Bound states of a network with ten attractive vertices and two leads

The wires are CJ, EF, EH, IK, IL of length 1; AB, AC, BG, CE, FG, HI of length 2; CD, GJ, KM, LN of length 3. Half-infinite leads start at A and L. A continuous ψ has the energy ∫ψ′² + Σαψ(vertex)², with α = −3/2 at H; α = −1 at C, J and N; α = −1/2 at A, B, E, F, G and K; α = 0 at D, I, L and M. Count the levels λ = −κ² below the continuum, and bound them.

Bounds on λ and κ are rounded outwards (lower ones down, upper ones up), and for the supersolution κ coth κℓ is rounded down and κ/sinh κℓ up. Percentages and factors come from the printed bounds, and are rounded up.

For given vertex values, named after the vertices, the least energy is approached with ψ linear on the wires and nearly constant on the leads:

A²/2 + B²/2 + 4C²/3 + D²/3 + 2E² + F² + 5G²/6 + 5I²/2 + J²/3 + 5K²/6 + 4L²/3 + M²/3 − 2N²/3 − AB − AC − BG − 2CD/3 − CE − 2CJ − 2EF − 2EH − FG − 2GJ/3 − HI − 2IK − 2IL − 2KM/3 − 2LN/3
= (1/3)(D − C)² + (1/3)(M − K)² + (1/2)(K − 2I)² − (2/3)(N + L/2)² + (3/2)(L − 2I/3)² − (1/6)(I + 3H)² + (3/2)(H − 2E/3)² + (1/2)(A − B − C)² + (4/3)(E − 3C/8 − 3F/4)² + (1/4)(F − 3C/2 − 2G)² + (1/3)(J − 3C − G)² − (13/4)(C + 2B/13 + 7G/13)² + (1/13)(B − 3G)² − (1/4)G².

With four negative squares, there are exactly four negative levels.

Cutting every wire at its midpoint lowers all levels, and forcing ψ = 0 at a vertex's neighbours raises the lowest. Either way, each attractive vertex is left at the centre of a star, whose κ solves one equation.

vertex | cut star | pinned star
A | κ[1 + 2 tanh(κ)] = 1/2, κ ≤ 0.312 | unbound: Σ1/ℓ = 1 ≥ 1/2
B | κ[2 tanh(κ)] = 1/2, κ ≤ 0.522 | unbound: Σ1/ℓ = 1 ≥ 1/2
C | κ[tanh(κ/2) + 2 tanh(κ) + tanh(3κ/2)] = 1, κ ≤ 0.53 | unbound: Σ1/ℓ = 7/3 ≥ 1
E | κ[2 tanh(κ/2) + tanh(κ)] = 1/2, κ ≤ 0.514 | unbound: Σ1/ℓ = 5/2 ≥ 1/2
F | κ[tanh(κ/2) + tanh(κ)] = 1/2, κ ≤ 0.602 | unbound: Σ1/ℓ = 3/2 ≥ 1/2
G | κ[2 tanh(κ) + tanh(3κ/2)] = 1/2, κ ≤ 0.393 | unbound: Σ1/ℓ = 4/3 ≥ 1/2
H | κ[tanh(κ/2) + tanh(κ)] = 3/2, κ ≤ 1.133 | unbound: Σ1/ℓ = 3/2 ≥ 3/2
J | κ[tanh(κ/2) + tanh(3κ/2)] = 1, κ ≤ 0.816 | unbound: Σ1/ℓ = 4/3 ≥ 1
K | κ[tanh(κ/2) + tanh(3κ/2)] = 1/2, κ ≤ 0.538 | unbound: Σ1/ℓ = 4/3 ≥ 1/2
N | κ[tanh(3κ/2)] = 1, κ ≤ 1.082 | κ[coth(3κ)] = 1, κ ≥ 0.994

So −1.29 ≤ λ₁ ≤ −0.988.

For given vertex values, the least energy plus κ²∫ψ² is a quadratic form. Its matrix Q has the diagonal α + κ×(leads) + Σκ coth κℓ and the off-diagonals −κ/sinh κℓ. At κ = 1, (κ coth κℓ, κ/sinh κℓ) is (1.313, 0.851) for ℓ = 1; (1.037, 0.276) for ℓ = 2; (1.004, 0.100) for ℓ = 3. Rounded down and applied to (1, 1, 1, 1, 1, 1, 1, 2, 1, 1, 1, 2, 1, 50), Q gives

A: 2.574×1 − 0.276×(1 + 1) = 2.022
B: 1.574×1 − 0.276×(1 + 1) = 1.022
C: 3.391×1 − 0.276×(1 + 1) − 0.100×1 − 0.851×1 = 1.888
D: 1.004×1 − 0.100×1 = 0.904
E: 3.163×1 − 0.276×1 − 0.851×(1 + 2) = 0.334
F: 1.850×1 − 0.851×1 − 0.276×1 = 0.723
G: 2.578×1 − 0.276×(1 + 1) − 0.100×1 = 1.926
H: 0.850×2 − 0.851×1 − 0.276×1 = 0.573
I: 3.663×1 − 0.276×2 − 0.851×(1 + 2) = 0.558
J: 1.317×1 − 0.851×1 − 0.100×1 = 0.366
K: 1.817×1 − 0.851×1 − 0.100×1 = 0.866
L: 3.317×2 − 0.851×1 − 0.100×50 = 0.783
M: 1.004×1 − 0.100×1 = 0.904
N: 0.004×50 − 0.100×2 = 0

Such a positive vector with no negative row (a supersolution) makes Q positive semidefinite, so λ₁ ≥ −1. In general Q has one negative pivot for each level below −κ². Take the pivots from A to N.

At κ = 0.999 they are 2.57, 1.54, 3.36, 1.00, 3.14, 1.62, 2.48, 0.584, 3.53, 1.09, 1.61, 3.08, 0.998, 0.00075, and at 0.998 the negative one is N's −0.00024, so −0.9981 ≤ λ₁ ≤ −0.9960.
At κ = 0.731 they are 1.86, 1.06, 2.48, 0.738, 2.61, 1.16, 1.65, 0.069, 1.29, 0.362, 0.573, 0.550, 0.593, −0.309, and at 0.73 the negative ones are L's −0.036 and N's −0.097, so −0.5344 ≤ λ₂ ≤ −0.5329.
At κ = 0.494 they are 1.30, 0.666, 1.76, 0.516, 2.20, 0.814, 0.840, −0.466, 3.20, 0.013, 0.461, 0.492, 0.188, −0.710, and at 0.493 the negative ones are H's −0.47, L's −0.47 and N's −0.41, so −0.24404 ≤ λ₃ ≤ −0.24304.
At κ = 0.0682 they are 0.574, 0.074, −1.63, 0.405, 2.13, 0.537, 1.56, −0.903, 2.78, 0.0060, 0.452, 0.687, −0.022, 0.034, and at 0.0681 the negative ones are C's −1.6, H's −0.90, M's −0.024 and N's −0.023, so −0.004652 ≤ λ₄ ≤ −0.004637.

Against those upper bounds, κ² of the deepest cut stars overstates the binding energies by at most 29%, a factor of 2.2, a factor of 2.8 and a factor of 79, and the supersolution, with κ set just above the numerical ground state's, overstates the first by at most 0.41%.

With R the inverse of the zero-energy form's matrix, changing one α by −1/Rᵥᵥ makes that form singular, and a level passes through zero.

vertex | α | Rᵥᵥ | the count becomes
A | −1/2 | −5 | 3 for α ≥ −3/10 ≈ −0.300
B | −1/2 | −23 | 3 for α ≥ −21/46 ≈ −0.457
C | −1 | −4 | 3 for α ≥ −3/4
D | 0 | −1 | 3 for α ≥ 1
E | −1/2 | 3 | 5 for α < −5/6 ≈ −0.833
F | −1/2 | 3 | 5 for α < −5/6 ≈ −0.833
G | −1/2 | −4 | 3 for α ≥ −1/4
H | −3/2 | 2 | 5 for α < −2
I | 0 | 12 | 5 for α < −1/12 ≈ −0.0833
J | −1 | −13 | 3 for α ≥ −12/13 ≈ −0.923
K | −1/2 | 50 | 5 for α < −13/25 ≈ −0.520
L | 0 | 6 | 5 for α < −1/6 ≈ −0.167
M | 0 | 53 | 5 for α < −1/53 ≈ −0.0189
N | −1 | 0 | 4 for every α